Bounds on the spin states of a ligand-bridged pair of ions of spin 1/2 and 1

The cluster has four orbitals and five electrons, with model parameters in eV:
- ion A: orbital d₁ at ε = −3; U = 6
- ligand L: orbital p at ε = −4; U = 4
- ion B: orbitals d₁ and d₂ at ε = −7; U = 6, J = 1
Each atom has Σ εᵢnᵢ + U Σ nᵢ↑nᵢ↓, plus Kanamori's (U − 5J/2)nᵢnⱼ − 2J Sᵢ·Sⱼ + J(c†ᵢ↑c†ᵢ↓cⱼ↓cⱼ↑ + h.c.) for each pair of its orbitals. The hopping −t Σσ (c†ᵢσ cⱼσ + h.c.) has t = 1.2 for A(d₁)–L(p) and B(d₁)–L(p).

E(S) is this finite model's lowest energy with total spin S, measured from −18 eV, the rounded minimum without hopping. Which spin is lowest, and how much of the Hilbert space does a proof need?

Bounds are rounded outwards (lower ones down, upper ones up, after a tiny safety margin that can shift even round values). Differences and percentages come from the printed numbers.

Write n(s) for an atom with n electrons and spin s. The atomic multiplets used below are
- A: 0(0) at 0; 1(1/2) at −3; 2(0) at 0
- L: 0(0) at 0; 1(1/2) at −4; 2(0) at −4
- B: 1(1/2) at −7; 2(1) at −11; 2(0) at −9; 3(1/2) at −8

Sort the states of spin S into classes by the multiplet on each atom. If a state's parts have lengths xₖ, then ⟨H⟩ ≥ Σ fₖxₖ² − 2Σ τₖₗxₖxₗ, where fₖ is class k's atomic energy and τₖₗ, for l < k, is the norm of the hopping between two classes. So this comparison matrix's lowest eigenvalue bounds E(S) from below. H also conserves the parity of the electron count in each of {A(d₁), L(p), B(d₁)} and B(d₂), so each parity sector can have its own matrix, and E(S) is at least the least of their bounds. Numerically a lowest state lies in (even, odd) for S = 1/2 and 3/2. There the matrix has eight classes for S = 1/2 and three classes for S = 3/2.

class | A L B | f | τ to earlier rows, S = 1/2 | τ to earlier rows, S = 3/2 | x² at the bound, S = 1/2 | true weight
1 | 1(1/2) 2(0) 2(1) | 0 | – | – | 0.693 | 0.760
2 | 1(1/2) 2(0) 2(0) | 2 | – | no such state | 0.032 | 0.001
3 | 1(1/2) 1(1/2) 3(1/2) | 3 | 1.20 to 1, 1.20 to 2 | 1.20 to 1 | 0.150 | 0.112
4 | 2(0) 1(1/2) 2(1) | 3 | 1.20 to 1 | 1.20 to 1 | 0.097 | 0.107
5 | 2(0) 1(1/2) 2(0) | 5 | 1.20 to 2 | no such state | 0.004 | 0.0008
6 | 0(0) 2(0) 3(1/2) | 6 | 1.70 to 3 | no such state | 0.009 | 0.006
7 | 2(0) 2(0) 1(1/2) | 7 | 1.47 to 4, 0.849 to 5 | no such state | 0.004 | 0.004
8 | 2(0) 0(0) 3(1/2) | 10 | 1.70 to 3, 1.47 to 4, 0.849 to 5 | no such state | 0.011 | 0.009

With their entries unrounded, the matrices' lowest eigenvalues are at least −1.008 and −0.765. Next, keep all states below a cut in f. Alone they give an upper bound. Keeping their coupling to the rest, whose own block is replaced by floors from its comparison matrix, gives a lower bound. For S = 1/2 the cuts keep 1, 3, 11 and 16 of 20 states. The last row is a verified diagonalization, and the others took 0.06 s in all.

method | E(1/2) | E(3/2)
classes by charge alone | ≥ −1.312 | ≥ −0.765
classes by multiplet | ≥ −1.102 | ≥ −0.765
classes by multiplet and parity | ≥ −1.008 | ≥ −0.765
cut at 1 eV | [−1.008, 0.001] | [−0.765, 0.001]
cut at 3 eV | [−1.008, 0.001] | [−0.765, 0.001]
cut at 6 eV | [−0.908, −0.764] | [−0.765, −0.764]
cut at 10 eV | [−0.908, −0.819] | [−0.765, −0.764]
all states | [−0.9078, −0.9077] | [−0.7650, −0.7649]

For S = 1/2 the multiplet bound in the sector shown misses the last row's upper end by 0.1003 eV, or 11% of |E(1/2)|, which measures the gain from hopping. Making the true state's couplings between classes all negative changes nothing, so the slack comes from its parts not attaining the norms and floors. The ground state is a doublet, and the quartet is 142.7 to 142.9 meV higher. Given its upper bound, the rows down to classes by charge alone already exclude the other spin shown.

With every hopping scaled, the bound by multiplet and parity and a numerical eigenvector give these brackets.

factor | E(1/2) | E(3/2) | width/|E(1/2)|
0.25 | [−0.06036, −0.05976] | [−0.05885, −0.05884] | 1.0%
0.5 | [−0.2452, −0.2363] | [−0.22337, −0.22336] | 3.8%
1.5 | [−2.207, −1.930] | [−1.45466, −1.45465] | 14%
2 | [−3.655, −3.200] | [−2.21080, −2.21079] | 14%